Weighted cluster bounds for the attractive Hubbard model on a chain with triangles, four-rings and four sites per cell at n = 3/4

Spin-½ electrons move on an infinite one-dimensional lattice with sites A, B, C and D in each cell. Each cell's bonds, with the far end's cell offset in brackets, are of five types:
  α: A–B
  β: A–C, B–D
  γ: A–D, B–C
  δ: A–D(1), C–B(1)
  ζ: B–A(1)
Coordination numbers are 5 for A and B, and 3 for C and D.

  H = −Σ_bonds t T_ij + Σ_sites U d_i,

with T_ij = Σ_σ (c†_iσ c_jσ + h.c.), n_i = n_i↑ + n_i↓ and d_i = n_i↑ n_i↓. Here t = 1 and U = −3. There are n = 3/4 electrons per site, or 3 per cell, and e is the ground-state energy per site. How well do clusters of 2 to 8 sites, and stars, bound e from below?

Bounds are rounded outwards (lower ones down, upper ones up), and levels are rounded down unless marked “about”. Unless stated otherwise, gaps and percentages come from the printed numbers.

Single bonds. Sharing each site's terms equally among its bonds writes H − μ Σ n_i, with μ = −4.7, as a sum of two-site operators h.
  α, 1 per cell (1 = A, 2 = B): h = −T_12 − 0.6(d_1 + d_2) + 0.94(n_1 + n_2). With N = 0 to 4 electrons the lowest levels are 0, −0.06, 1.58 − 0.1√409 ≥ −0.4424, 1.22 and 2.56.
  β, 2 per cell (1 = A, 2 = C): h = −T_12 − 0.6 d_1 − d_2 + 0.94 n_1 + (47/30) n_2. The levels are 0, 0.2053, 0.0025, 1.9535 and 256/75.
  γ, 2 per cell (1 = A, 2 = D): the same h as β.
  δ, 2 per cell (1 = A, 2 = D): the same h as β.
  ζ, 1 per cell (1 = B, 2 = A): the same h as α.
A cell has ⟨Σ n_i⟩ = 3, so e ≥ [−0.4424 + 2 × (0) + 2 × (0) + 2 × (0) − 0.4424 − 4.7 × 3]/4 = −3.7462.

Stars. Give each site its own terms, with μ = −1.8, and half of each of its bonds. Its neighbours then enter through a single orbital 2, with hopping ½√(Σt²).
  A and B: Σt² = 5 × 1², so h = −√1.25 T_12 − 3 d_1 + 1.8 n_1, with lowest levels 0, 0.9 − 0.1√206 ≥ −0.5353, −1.3447, 1.2 − 0.1√161 ≥ −0.0689 and 0.6 for N = 0 to 4.
  C and D: Σt² = 3 × 1², so h = −√0.75 T_12 − 3 d_1 + 1.8 n_1, with lowest levels 0, 0.9 − 0.2√39 ≥ −0.3490, −0.8906, 1.2 − 0.1√111 ≥ 0.1464 and 0.6 for N = 0 to 4.
So e ≥ [2 × (−1.3447) + 2 × (−0.8906) − 1.8 × 3]/4 ≥ −2.4677.

Upper bounds come from trial states. Uncorrelated sites, filled at random so as to minimize just the on-site terms, have energy −1.125. A BCS state (on-site pair amplitudes up to 0.30) gives e ≤ −2.0402. Matrix-product states of bond dimension 16, 40 and 100 give e ≤ −2.0277, −2.0695 and −2.0830. A gap is the distance from a lower bound to −2.0830, relative to the energy −1.125 + 2.0830 = 0.9580 gained over the uncorrelated sites.

Anderson's clusters. Averaging a ground state over the lattice's symmetries keeps its energy and gives equivalent terms equal means. The equivalent sites are A ~ B and C ~ D. So if a cluster operator h has the same total coefficient, for each type of term, as one cell of H − μ Σ n_i, then 4e − 3μ = ⟨h⟩, which is at least the lowest level λ of h over all sectors of particle number and Sᶻ. Each bound has its own best μ, and a cluster's means refer to a mixture of the lowest states of h with the right density. Several clusters (I, II, …) may share h, and then their λ add. In equal sharing, each of them counts once for every symmetric copy that it has per cell. The table gives the lower bound on e when each total is shared equally, and when the shares are optimized. Sites are named by position, so B1 is site B of cell 1.
row | sites | shape | bonds | largest sector | equal weights | optimized | gap | seconds
(a) | A0 B0 C0; B0 A1 D2 | triangle; path | 1α 1β 1γ; 1δ 1ζ | 9 | −3.3493 | −3.1810 | 115% | 0.2
(b) | A0 B0 C0 D1; A0 B0 C0 A1 | triangle, one dangling site; triangle, one dangling site | 1α 1β 1γ 1δ; 1α 1β 1γ 1ζ | 36 | −3.0681 | −2.8883 | 84% | 0.3
(c) | A0 B0 C0 B1; A0 B0 C0 A1 | triangle, one dangling site; triangle, one dangling site | 1α 1β 1γ 1δ; 1α 1β 1γ 1ζ | 36 | −2.9536 | −2.7457 | 69% | 0.3
(d) | A0 B0 C0 A1 D1 | triangle, 4-ring | 1α 1β 2γ 1δ 1ζ | 100 | −2.6490 | −2.5630 | 50% | 0.2
(e) | A0 B0 C0 A1 B1 | triangle, 4-ring | 2α 1β 1γ 1δ 1ζ | 100 | −2.6120 | −2.5702 | 51% | 0.2
(f) | A0 B0 C0 A1 B1 D1 | two triangles, three 4-rings | 2α 2β 2γ 2δ 1ζ | 400 | −2.3146 | −2.3098 | 24% | 0.3
(g) | A0 B0 C0 D0 A1 B1 D1 | three triangles, three 4-rings | 2α 3β 3γ 2δ 1ζ | 1225 | −2.2991 | −2.2423 | 17% | 2
(h) | A0 B0 C0 D0 A1 B1 C1 D1 | four triangles, three 4-rings | 2α 4β 4γ 2δ 1ζ | 4900 | −2.3464 | −2.2247 | 15% | 9
With equal weights (h) loses to some smaller cluster. Optimized, (g) with 7 sites beats every equal-weight row.

Number the sites as listed, from 1. Row (a) has bonds α 12, β 13, γ 23 in I and δ 23, ζ 12 in II. Its optimized weights, at μ = −1.18, round to
  h on I = −T_12 − 2 T_13 − 2 T_23 − 1.15 d_1 − 1.16 d_2 − 4.59 d_3 − 0.36 n_1 − 0.35 n_2 + 1.18 n_3.
  h on II = −2 T_23 − T_12 + 0.18 d_1 − 3.87 d_2 − 1.41 d_3 − 0.21 n_1 + 3.28 n_2 + 1.18 n_3.
With 0, 1, 2, … electrons the lowest levels are about 0.00, −3.19, −7.323, −7.02, −7.329, −5.86, −5.96 on I; 0.00, −0.73, −1.861, −1.860, −1.857, 1.54, 3.40 on II. The proved minima give e ≥ [−7.3290 − 1.8608 − 1.18 × 3]/4 ≥ −3.1825. A separate certificate, not shown, has less rounded coefficients, and its own minima over all particle numbers give −3.1810.

Row (d) has bonds α 12, β 13, γ 23 45, δ 15, ζ 24. Its optimized weights, at μ = −2.16, round to
  h = −T_12 − 2 T_13 − 1.02 T_23 − 0.98 T_45 − 2 T_15 − T_24 − 4.84 d_1 − 1.83 d_2 + 0.67 d_4 − 3.84 d_3 − 2.16 d_5 + 3.25 n_1 + 0.95 n_2 + 0.12 n_4 + 2.63 n_3 + 1.69 n_5.
The levels are about 0.00, −1.57, −3.776, −3.774, −3.772, −3.58, −3.56, −1.80, −0.29, 3.07, 5.28. The proved minimum gives e ≥ [−3.7763 − 2.16 × 3]/4 ≥ −2.5641. A separate certificate with less rounded coefficients gives −2.5630.

Row (f) has bonds α 12 45, β 13 56, γ 23 46, δ 16 35, ζ 24. Its optimized weights, at μ = −1.89, round to
  h = −(T_12 + T_45)/2 − 2(T_13 + T_56)/2 − 2(T_23 + T_46)/2 − 2(T_16 + T_35)/2 − T_24 − 2.65(d_1 + d_5)/2 − 3.35(d_2 + d_4)/2 − 6(d_3 + d_6)/2 + 1.57(n_1 + n_5)/2 + 2.21(n_2 + n_4)/2 + 3.78(n_3 + n_6)/2.
The levels are about 0.00, −1.42, −3.28, −3.11, −3.568, −3.22, −3.570, −3.06, −3.19, −1.33, −0.16, 1.89, 3.12. The proved minimum gives e ≥ [−3.5704 − 1.89 × 3]/4 = −2.3101. A separate certificate with less rounded coefficients gives −2.3098.

Row (g) has bonds α 12 56, β 13 24 67, γ 14 23 57, δ 17 36, ζ 25. In its certificate, at μ = −1.94, h is the sum over rows of the coefficient times the average of the operators.
operators | equal share | mean at equal shares (uncertified) | optimized coefficient, rounded
T_ij on α bonds, total −1:
  T_12 | 1/2 | 0.57 | −0.67
  T_56 | 1/2 | 0.60 | −0.33
T_ij on β bonds, total −2:
  T_13 | 1/3 | 0.59 | −0.88
  T_24 | 1/3 | 0.91 | −0.46
  T_67 | 1/3 | 0.89 | −0.66
T_ij on γ bonds, total −2:
  T_14 | 1/3 | 1.01 | −0.26
  T_23 | 1/3 | 0.26 | −1.02
  T_57 | 1/3 | 0.34 | −0.72
T_ij on δ bonds, total −2:
  T_17 | 1/2 | 0.79 | −1.09
  T_36 | 1/2 | 1.09 | −0.91
d_i on A and B, total −6:
  d_1 | 1/4 | 0.35 | −1.46
  d_2 | 1/4 | 0.31 | −3.46
  d_5 | 1/4 | 0.31 | −0.08
  d_6 | 1/4 | 0.41 | −1
d_i on C and D, total −6:
  d_3 | 1/3 | 0.12 | −2.98
  d_4 | 1/3 | 0.14 | −0.33
  d_7 | 1/3 | 0.13 | −2.69
n_i on A and B, total 3.88:
  n_1 | 1/4 | 1.01 | 0.87
  n_2 | 1/4 | 0.96 | 1.97
  n_5 | 1/4 | 0.89 | 0.32
  n_6 | 1/4 | 1.14 | 0.72
n_i on C and D, total 3.88:
  n_3 | 1/3 | 0.48 | 1.8
  n_4 | 1/3 | 0.53 | 0.31
  n_7 | 1/3 | 0.49 | 1.77
The terms that leave no choice add −T_25.
The levels are about 0.00, −1.29, −3.00, −2.94, −3.147, −3.02, −3.150, −2.84, −2.96, −2.55, −2.40, −0.68, 0.47, 2.30, 3.52. The proved minimum gives e ≥ [−3.1502 − 1.94 × 3]/4 ≥ −2.2426. A separate certificate with less rounded coefficients gives −2.2423. Equal weights let ⟨T_14⟩ exceed ⟨T_23⟩ by 0.75, and the optimum brings both to about 0.59.

Reweighting (g) gains 0.0568, or 26% of its gap at equal weights. By the unrounded bounds of separate runs, reweighting only T_ij gives 48% of that gain, only n_i gives 5% and only d_i gives 5%. Reweighting all but T_ij gives 10%, all but n_i gives 58% and all but d_i gives 65%.

The gap 0.1593 of (g) splits among the terms of H by the difference of their uncertified means:
term | coefficient per site | mean in the bound | in the best trial state | part of the gap
T_ij on α bonds | −0.25 | 0.590 | 0.792 | −0.051
T_ij on β bonds | −0.5 | 0.924 | 0.849 | 0.038
T_ij on γ bonds | −0.5 | 0.590 | 0.694 | −0.052
T_ij on δ bonds | −0.5 | 0.706 | 0.552 | 0.077
T_ij on ζ bonds | −0.25 | 1.043 | 0.505 | 0.135
d_i on A and B | −1.5 | 0.319 | 0.280 | 0.059
d_i on C and D | −1.5 | 0.164 | 0.195 | −0.047

Result: −2.2247 ≤ e ≤ −2.0830, a gap of 15%. The lower bound comes from row (h), by a separate certificate that is not shown. The best mean-field energy found, −2.0402, is too high by 0.0428 to 0.1845.